Stability against breakup of charges (+4, −1, −1, −1, −1) of masses (∞, 5, 3, 3, 1)

Five point charges move in continuous three-dimensional space, with H = Σ pᵢ²/2mᵢ + Σᵢ<ⱼ qᵢqⱼ/rᵢⱼ and ħ = 1. Particles 1 to 5 have charges +4, −1, −1, −1, −1 and masses ∞, 5, 3, 3, 1. E is the bottom of the spectrum, with identical particles symmetric in space. Labels such as 12 name groups of particles. Is there a bound state, and by how much?

All bounds are rounded outwards (lower ones down, upper ones up). Percentages come from the printed numbers and, except the first trial function's, are rounded down.

By the HVZ theorem the continuum starts at the lowest breakup into two fragments. A trial energy proves binding only against lower bounds on those. A fragment with no attraction counts as 0, and a pair with attraction −g/r and ν = 1/mᵢ + 1/mⱼ has −g²/(2ν). Triples are bounded below by a verified local energy (Barta) or by their pairs, and quadruples by a splitting into triples. Upper bounds come from Gaussians or from their own breakups. Rounded outwards:
12: g = 4, ν = 0.2, energy −40
13, 14: g = 4, ν = 1/3, energy −24
15: g = 4, ν = 1, energy −8
123, 124: [−55.496, −55.399], at least 38% below its pair 12
125: [−44.690, −44.613], at least 11% below its pair 12
134: [−41.043, −40.966], at least 70% below its pair 13
135, 145: [−28.831, −28.766], at least 19% below its pair 13
1234: [−65.406, −65.014]
1235, 1245: [−57.765, −57.585]
1345: [−43.496, −43.230]

The breakups, up to symmetry, are:
fragments | their charges | energy
1234 + 5 | +1, −1 | [−65.406, −65.014]
1235 + 4 | +1, −1 | [−57.765, −57.585]
123 + 45 | +2, −2 | [−55.496, −55.399]
125 + 34 | +2, −2 | [−44.690, −44.613]
1345 + 2 | +1, −1 | [−43.496, −43.230]
134 + 25 | +2, −2 | [−41.043, −40.966]
345 + 12 | −3, +3 | −40
135 + 24 | +2, −2 | [−28.831, −28.766]
235 + 14 | −3, +3 | −24
234 + 15 | −3, +3 | −8
2345 + 1 | −4, +4 | 0
The lowest is 1234 + 5. If the lowest breakup has oppositely charged fragments, their 1/r tail binds them. Here every breakup is of that type. So the system is bound whatever a trial function gives.

A first trial function is exp(−Σ aᵢⱼrᵢⱼ²), with a₁₂ = 110, a₁₃ = a₁₄ = 21, a₁₅ = 0.31 and the rest zero. Its kinetic energy is (3/2)Σaν ≈ (3/2)(110 × 0.2 + 2 × 21 × 1/3 + 0.31 × 1) ≈ 54.5. Each ⟨1/r⟩ is √(8/(πΩ)), where Ω is the pair's resistance in a network of conductances aᵢⱼ: Ω₁₂ = 0.009091, Ω₁₃ = Ω₁₄ = 0.04762, Ω₁₅ = 3.226, Ω₂₃ = Ω₂₄ = 0.05671, Ω₂₅ = 3.235, Ω₃₄ = 0.09524, Ω₃₅ = Ω₄₅ = 3.273. The potential energy is −4 × 16.74 − 8 × 7.313 − 4 × 0.8885 + 2 × 6.701 + 0.8872 + 5.171 + 2 × 0.8821 ≈ −107.8. The total, about −53.3, is 19% short of −65.406.

Sums of such Gaussians, symmetrized and with every aᵢⱼ locally optimized as a random search adds terms, under a growing cap on their widths, give in ball arithmetic the upper bounds U. Margins are relative, and rounded down.
Gaussians | U | margin below −65.406 | below −65.014 (no proof) | seconds
1 | −55.6 | −15.0% | −14.5% | 0.03
4 | −63.9 | −2.31% | −1.72% | 0.2
12 | −65.2 | −0.315% | 0.286% | 0.8
35 | −65.519 | 0.172% | 0.776% | 2.2
100 | −65.587 | 0.276% | 0.881% | 6.9
300 | −65.596 | 0.290% | 0.895% | 33

U first passes −65.406 with 35 Gaussians. The system is bound, by at least 0.190. A separate splitting of H into triples gives E ≥ −66.40, so the binding energy is at most 1.39.

In the last trial state (⟨1/r⟩ is rounded so as to raise the energy, and ⟨r⟩ is uncertified):
pairs | qᵢqⱼ | ⟨1/r⟩ | ⟨r⟩ | ⟨r⟩ of the pair alone
12 | −4 | 18.808 | 0.0814 | 0.0750
13, 14 | −4 | 9.3010 | 0.170 | 0.125
15 | −4 | 1.2194 | 1.29 | 0.375
23, 24 | +1 | 7.2190 | 0.196 | –
25 | +1 | 1.2019 | 1.30 | –
34 | +1 | 5.3690 | 0.255 | –
35, 45 | +1 | 1.1596 | 1.31 | –